Barta and Temple with polynomials for a Coulomb-plus-linear potential in a ball

(a) A particle in the unit ball, with ψ = 0 on the boundary, has H = −∇² + V with V = 8r − 4/r (ħ²/2m = 1). E₀ is its lowest energy. Enclose E₀.
(b) As in (a), with V = 12r − 4/r.
(c) As in (a), with V = 30r − 4/r.

Bounds are rounded outwards (lower ones down, upper ones up), the second level without V is rounded down, and energy variances are rounded up. Gaps and percentages come from the rounded numbers as printed.

(a) The ground state has no node, so work among radial states. Here ∇²ψ = ψ″ + 2ψ′/r, with weight r².

If ψ > 0 inside, Barta's inequality gives E₀ ≥ inf U, where U = Hψ/ψ.

For ψ = (1 − r)(1 − 117r/100 + 23r²/50) = 1 − 217r/100 + 163r²/100 − 23r³/50, Hψ = 17/(50r) − 11/10 + 7r − 388r²/25 + 326r³/25 − 92r⁴/25, and
  r(1 − r)(100 − 117r + 46r²)(U − 87/40) = 34 − 655r/2 + 46879r²/40 − 76261r³/40 + 28081r⁴/20 − 368r⁵ = (r − 3/4)²[(r − 3/10)²(2269/4 − 368r) + 64(r − 3/8)² + 33/100 + r/50] + 223/6400 + 223r/1600 + 223r²/1600 ≥ 0
so E₀ ≥ 87/40 = 2.175.

Without V the second level of this sector is 4π² > 39. As for hydrogen, −(1/3)∇² − 4/r ≥ −2²/(1/3) = −12, which leaves 2/3 of the kinetic energy. As
  V + 4/r = 8r ≥ 0
H's second level is E₁ ≥ 26 − 12 = 14 = ρ. If E₁ ≥ ρ, then (H − E₀)(H − ρ) ≥ 0, so a state of mean energy η < ρ and variance σ² gives Temple's bounds η − σ²/(ρ − η) ≤ E₀ ≤ η.

For ψ = 1 − 21r/10 + 3r²/2 − 2r³/5, (H − 2)ψ = 1/(5r) − 13/5 + 11r − 91r²/5 + 64r³/5 − 16r⁴/5. Averaging over the normalized measure, ⟨rⁿ⟩ = 3/(n + 3). Then
  ‖ψ‖² = ⟨1 − 21r/5 + 741r²/100 − 71r³/10 + 393r⁴/100 − 6r⁵/5 + 4r⁶/25⟩ = 1 − 63/20 + 2223/500 − 71/20 + 1179/700 − 9/20 + 4/75 = 353/10500
  (ψ, (H − 2)ψ) = ⟨1/(5r) − 151/50 + 419r/25 − 1132r²/25 + 1714r³/25 − 3089r⁴/50 + 166r⁵/5 − 248r⁶/25 + 32r⁷/25⟩ = 3/10 − 151/50 + 1257/100 − 3396/125 + 857/25 − 9267/350 + 249/20 − 248/75 + 48/125 = 32/2625
  ‖(H − 2)ψ‖² = ⟨1/(25r²) − 26/(25r) + 279/25 − 1612r/25 + 5519r²/25 − 11706r³/25 + 15737r⁴/25 − 13408r⁵/25 + 7008r⁶/25 − 2048r⁷/25 + 256r⁸/25⟩ = 3/25 − 39/25 + 279/25 − 1209/25 + 16557/125 − 5853/25 + 47211/175 − 5028/25 + 2336/25 − 3072/125 + 768/275 = 19/1925
so η = 2 + (32/2625)/(353/10500) = 834/353 and σ² = (19/1925)/(353/10500) − (128/353)² < 0.163. Thus E₀ ≥ 834/353 − 0.163/(14 − 834/353) > 2.3485.

So 2.3485 ≤ E₀ ≤ 2.3627, a gap of 0.12% of the kinetic energy (12.0). Numerically (uncertified) E₀ ≈ 2.36101. On the same scale the lower bounds 2.1750 and 2.3485 miss it by 1.6% and 0.10%, and the upper by 0.014%.

(b) For ψ = (1 − r)(1 − 13r/10 + 14r²/25) = 1 − 23r/10 + 93r²/50 − 14r³/25, Hψ = 3/(5r) − 49/25 + 282r/25 − 634r²/25 + 558r³/25 − 168r⁴/25, and
  r(1 − r)(50 − 65r + 28r²)(U − 18/5) = 30 − 278r + 978r² − 8014r³/5 + 6084r⁴/5 − 336r⁵ = (r − 1/3)²[(r − 3/4)²(2284/5 − 336r) + 32(r − 147/320)² + 24417/22400] + (125/252)(r − 27/25)² ≥ 0
so E₀ ≥ 18/5 = 3.6.

As for hydrogen, −(1/3)∇² − 4/r ≥ −2²/(1/3) = −12, which leaves 2/3 of the kinetic energy. As
  V + 4/r = 12r ≥ 0
H's second level is E₁ ≥ 26 − 12 = 14 = ρ.

For ψ = 1 − 9r/4 + 7r²/4 − r³/2, (H − 4)ψ = 1/(2r) − 11/2 + 20r − 32r² + 23r³ − 6r⁴. Averaging over the normalized measure, ⟨rⁿ⟩ = 3/(n + 3). Then
  ‖ψ‖² = ⟨1 − 9r/2 + 137r²/16 − 71r³/8 + 85r⁴/16 − 7r⁵/4 + r⁶/4⟩ = 1 − 27/8 + 411/80 − 71/16 + 255/112 − 21/32 + 1/12 = 97/3360
  (ψ, (H − 4)ψ) = ⟨1/(2r) − 53/8 + 133r/4 − 695r²/8 + 531r³/4 − 495r⁴/4 + 279r⁵/4 − 22r⁶ + 3r⁷⟩ = 3/4 − 53/8 + 399/16 − 417/8 + 531/8 − 1485/28 + 837/32 − 22/3 + 9/10 = −1/3360
  ‖(H − 4)ψ‖² = ⟨1/(4r²) − 11/(2r) + 201/4 − 252r + 775r² − 1539r³ + 2010r⁴ − 1712r⁵ + 913r⁶ − 276r⁷ + 36r⁸⟩ = 3/4 − 33/4 + 201/4 − 189 + 465 − 1539/2 + 6030/7 − 642 + 913/3 − 414/5 + 108/11 = 139/4620
so η = 4 + (−1/3360)/(97/3360) = 387/97 and σ² = (139/4620)/(97/3360) − (1/97)² < 1.05. Thus E₀ ≥ 387/97 − 1.05/(14 − 387/97) > 3.884.

So 3.884 ≤ E₀ ≤ 3.990, a gap of 0.85% of the kinetic energy (12.5). Numerically (uncertified) E₀ ≈ 3.9862. On the same scale the lower bounds 3.600 and 3.884 miss it by 3.1% and 0.82%, and the upper by 0.030%.

(c) For ψ = (1 − r)(1 − 49r/30 + 4r²/5) = 1 − 79r/30 + 73r²/30 − 4r³/5, Hψ = 19/(15r) − 61/15 + 448r/15 − 379r²/5 + 73r³ − 24r⁴, and
  r(1 − r)(30 − 49r + 24r²)(U − 39/4) = 38 − 829r/2 + 6665r²/4 − 11943r³/4 + 2424r⁴ − 720r⁵ = (r − 1/4)²[(r − 4/5)²(77973/104 − 720r) + (16875/104)(r − 287/375)²] + 8(r − 1/2)² + 9/128 + 15r/64 ≥ 0
so E₀ ≥ 39/4 = 9.75.

As for hydrogen, −(1/3)∇² − 4/r ≥ −2²/(1/3) = −12, which leaves 2/3 of the kinetic energy. As
  V + 4/r = 30r ≥ 0
H's second level is E₁ ≥ 26 − 12 = 14 = ρ.

For ψ = 1 − 2r + r², (H − 11)ψ = −9 + 48r − 71r² + 30r³. Averaging over the normalized measure, ⟨rⁿ⟩ = 3/(n + 3). Then
  ‖ψ‖² = ⟨1 − 4r + 6r² − 4r³ + r⁴⟩ = 1 − 3 + 18/5 − 2 + 3/7 = 1/35
  (ψ, (H − 11)ψ) = ⟨−9 + 66r − 176r² + 220r³ − 131r⁴ + 30r⁵⟩ = −9 + 99/2 − 528/5 + 110 − 393/7 + 45/4 = 1/140
  ‖(H − 11)ψ‖² = ⟨81 − 864r + 3582r² − 7356r³ + 7921r⁴ − 4260r⁵ + 900r⁶⟩ = 81 − 648 + 10746/5 − 3678 + 23763/7 − 3195/2 + 300 = 99/70
so η = 11 + (1/140)/(1/35) = 45/4 and σ² = (99/70)/(1/35) − (1/4)² = 791/16. Thus E₀ ≥ 45/4 − (791/16)/(14 − 45/4) = −74/11 > −6.73.

So 9.75 ≤ E₀ ≤ 11.25, a gap of 10% of the kinetic energy (14.6). Numerically (uncertified) E₀ ≈ 10.888. On the same scale the lower bounds 9.75 and −6.73 miss it by 7.8% and 121%, and the upper by 2.5%.